Delsarte–Yudin bounds for 49 particles on the sphere S² with the flat-topped repulsion exp(−(r/0.6)⁸)

N = 49 classical particles lie on the unit sphere in ℝ³, and r is the chord between two. The energy E sums exp(−(r/0.6)⁸) over all 1176 pairs, and E₀ is its minimum. Particles may coincide.

Bounds are rounded outwards (lower ones down, upper ones up). Gaps and the slack on the trial come from the printed bounds, and shares of the slack are rounded so that they add up.

Write exp(−(r/0.6)⁸) as f(t), with t = x·y = 1 − r²/2. The zonal polynomials of S² are P₁ = t, P₂ = (3t² − 1)/2, P₃ = (5t³ − 3t)/2, P₄ = (35t⁴ − 30t² + 3)/8, P₅ = (63t⁵ − 70t³ + 15t)/8, … By the addition theorem, each structure factor S_k = 1 + (2/49) Σ_pairs P_k(t) is a sum of squares. For h = Σ c_k P_k,
E = 1200.5 c₀ − 24.5 h(1) + Σ_pairs (f − h) + 24.5 Σ_(k≥1) c_k S_k,
so E₀ ≥ 1200.5 c₀ − 24.5 h(1) if h ≤ f and c₁, c₂, … ≥ 0. Numerically f = 0.0816 + 0.223 P₁ + 0.307 P₂ + 0.314 P₃ + 0.249 P₄ + 0.137 P₅ + 0.0126 P₆ − 0.0877 P₇ − 0.140 P₈ − 0.139 P₉ + … The negative P₇ term rules out h = f.

Linear programs find h, and interval arithmetic proves h ≤ f. The dual optimum (uncertified) gives a particle w partners at each contact point t, and its first negative S_k shows the least degree worth trying next. Up to degree 4 nothing beats h = 0 noticeably.
degree | t (w) with w ≥ 0.01 | f(t) | lower bound | next S_k ≤ −0.002 (k ≤ 30) | seconds
5 | −0.781 (13.2), −0.026 (21.2), 0.732 (13.5) | <10⁻¹², <10⁻¹², 0.007 | 2.4 | S₆ = −13 | 0.1
7 | −0.878 (7.5), −0.417 (14.3), 0.205 (15.2), 0.741 (10.3), 1 (0.79) | <10⁻¹², <10⁻¹², <10⁻¹², 0.014, 1 | 22.69 | S₈ = −3.1 | 0.06
9 | −1 (1.2), −0.812 (7.9), −0.369 (13.3), 0.216 (14.4), 0.737 (10.3), 1 (0.84) | <10⁻¹², <10⁻¹², <10⁻¹², <10⁻¹², 0.01, 1 | 23.30 | S₁₁ = −6.5 | 0.07
12 | −1 (0.52), …, −0.219 (7), 0.23 (13.5), 0.737 (10.2), 1 (0.85) | <10⁻¹², …, <10⁻¹², <10⁻¹², 0.01, 1 | 23.47 | S₁₃ = −5.3 | 0.1
30 | −0.908 (5.1), …, 0.125 (8.4), 0.303 (6.5), 0.738 (10.1), 1 (0.86) | <10⁻¹², …, <10⁻¹², <10⁻¹², 0.011, 1 | 23.70 | – | 0.3

The best of 300 descents puts the particles on 24 sites, to within r = 0.02: 3 sites holding 3, 19 sites holding 2 and 2 sites holding 1. Between sites t runs from −0.964 to 0.737. Its S_k start 0.20, 0.069, 0.064, 0.15, 0.14, 0.18, 0.13, 4.2, 9.7. Its verified energy gives 23.70 ≤ E₀ ≤ 28.87. Relative to the upper bound, the gap is 92% at degree 5, 21% at 7, 19% at 9, 19% at 12 and 18% at 30.

A short certificate is exactly
h = 0.0389 + 0.119 P₁ + 0.18 P₂ + 0.209 P₃ + 0.194 P₄ + 0.147 P₅ + 0.082 P₆ + 0.03 P₇,
with h ≤ f proved on 23 subintervals. It has h(1) = 0.9999 against f(1) = 1, so E₀ ≥ 22.20. Its slack on the trial is 6.67. From unrounded values, the S_k supply 43.8% of that, including S₁ (8.8%), S₂ (4.5%), S₃ (5.0%), S₄ (10.8%), S₅ (7.7%) and S₆ (5.5%). The table shares out the rest, assigning the trial's pairs to the nearest local minimum of f − h.
t | P₁, P₂, P₃, P₄, P₅, P₆, P₇ | f | h | pairs | share of slack
−0.881 | −0.881, 0.664, −0.388, 0.1, 0.152, −0.329, 0.407 | <10⁻¹² | −0.0005 | 156 | 3.9%
−0.426 | −0.426, −0.228, 0.446, −0.161, −0.233, 0.316, −0.051 | <10⁻¹² | −0.0008 | 340 | 8.6%
0.21 | 0.21, −0.434, −0.292, 0.218, 0.316, −0.06, −0.294 | <10⁻¹² | −0.0002 | 401 | 22.5%
0.741 | 0.741, 0.324, −0.094, −0.365, −0.411, −0.255, 0.002 | 0.0138 | 0.0135 | 251 | 21.2%
1 | 1, 1, 1, 1, 1, 1, 1 | 1.0000 | 0.9999 | 28 | under 0.1%

The same h gives E₀ ≥ 0.01945N² − 0.49995N for every N.
N | lower | trial's sites × occupancy | upper
47 | 19.46 | 3×3 + 17×2 + 4×1 | 26.78
48 | 20.81 | 4×3 + 16×2 + 4×1 | 28.81
49 | 22.20 | 3×3 + 19×2 + 2×1 | 28.87
50 | 23.62 | 6×3 + 14×2 + 4×1 | 32.86
51 | 25.09 | 5×3 + 17×2 + 2×1 | 32.94

Must particles come close? If all pairs have r ≥ r₀, h ≤ f is only needed there, and degree 30 gives E ≥ 24.02 for r₀ = 0.05, E ≥ 25.16 for r₀ = 0.1 and E ≥ 31.43 for r₀ = 0.2. The last exceeds the upper bound, so every ground state has a pair with r < 0.2.